Ring puckering of 2-azetidinone

Let x measure the puckering of the four-membered ring in 2-azetidinone (SMILES O=C1CCN1), as mass-weighted distance from planarity along a relaxed path, in units of 1.2 √u Å. In cm⁻¹, on the whole line,

H = −11.7 d²/dx² + V, V = 310.3x² + 91.9x⁴.

V was fitted to MP2/def2-TZVP energies for |x| ≤ 1.4 (rms error 4 cm⁻¹); the rounded numbers define H. Bound the lowest even and odd levels, E₀ and E₁, and their difference δ. All claims are about this model, not about experiment.

Bounds, including derived ones and any figure marked "at most", are rounded outwards (lower ones down, upper ones up). Widths, ratios and the percentage come from the printed numbers.

V has a single minimum, at x = 0, with harmonic quantum 120.5. A tangent to V as a function of x² is an oscillator that lies under it:

V ≈ −0.744 + 326.842x² + 91.9(x² − 0.09)².

Dropping the last term gives E₀ ≥ 61.09, from −0.744 + √(11.7·326.842). That falls short of the best upper bound below by 2.5% of the zero-point energy, 62.64. The tangent at x² = 0.3 gives E₁ ≥ 187.89, from −8.271 + 3√(11.7·365.44).

Bazley and Fox keep part of what was dropped: R² ≥ RPR for any projector P. For that take

V = −61.79356 + 461.016x² + 91.9(x² − 0.82)².

Its oscillator has states |n⟩ at −61.79356 + 73.4431(2n + 1), and R = x² − 0.82 has ⟨n|R|n⟩ = 0.07965(2n + 1) − 0.82 and ⟨n + 2|R|n⟩ = 0.07965√((n + 1)(n + 2)). The rest of V is 91.9R². With P on the first N states of a given parity, only finitely many levels move. For N = 1, R|0⟩ = −0.7403|0⟩ + 0.1126|2⟩, so the even block is

[62.02, −7.66; −7.66, 306.59],

with lowest eigenvalue at least 61.78; the first unmoved even level is 599.2. The smaller of the two bounds E₀, and is already above the tangent bound. Upper ends in the table are Ritz values in the same N + 1 states.

N | E₀ | E₁ | δ | width/final δ | time
1 | [61.78, 62.65] | [189.1, 192.3] | [126.4, 130.6] | 0.032 | 6 ms
2 | [62.621, 62.637] | [192.151, 192.187] | [129.514, 129.566] | 0.00040 | 8 ms
3 | [62.63613, 62.63648] | [192.1829, 192.1860] | [129.5464, 129.5499] | 2.7×10⁻⁵ | 7 ms
4 | [62.6364590, 62.6364667] | [192.185857, 192.185874] | [129.54939, 129.54942] | 2.3×10⁻⁷ | 8 ms
5 | [62.63646591, 62.63646655] | [192.1858670, 192.1858732] | [129.54940, 129.54941] | 7.7×10⁻⁸ | 9 ms

The two brackets separate at N = 1. At N = 2 the lower bound on E₀ is off by at most 0.016 and the upper one by at most 0.00054. The last row also gives E₂ in [329.65498, 329.65502] and E₃ in [473.97697, 473.97738]. So the fundamental of 2-azetidinone is 1.075 times the harmonic one, and the next spacing, in [137.469106, 137.469153], is provably larger than δ.

With the same V and other masses, and R chosen afresh for each:

change | kinetic coefficient | N | E₀ | δ | lower end/129.54940
D for H throughout | 9.06 | 5 | [54.8840, 54.8841] | [113.14, 113.15] | 0.873
T for H throughout | 7.65 | 5 | [50.3028, 50.3029] | [103.49, 103.50] | 0.799

Gaps and ratios use the printed bounds unless stated. Intermediate decimals and uncertified values are each rounded from full precision. The final bounds are the row N = 5, and the worked block is the row N = 1.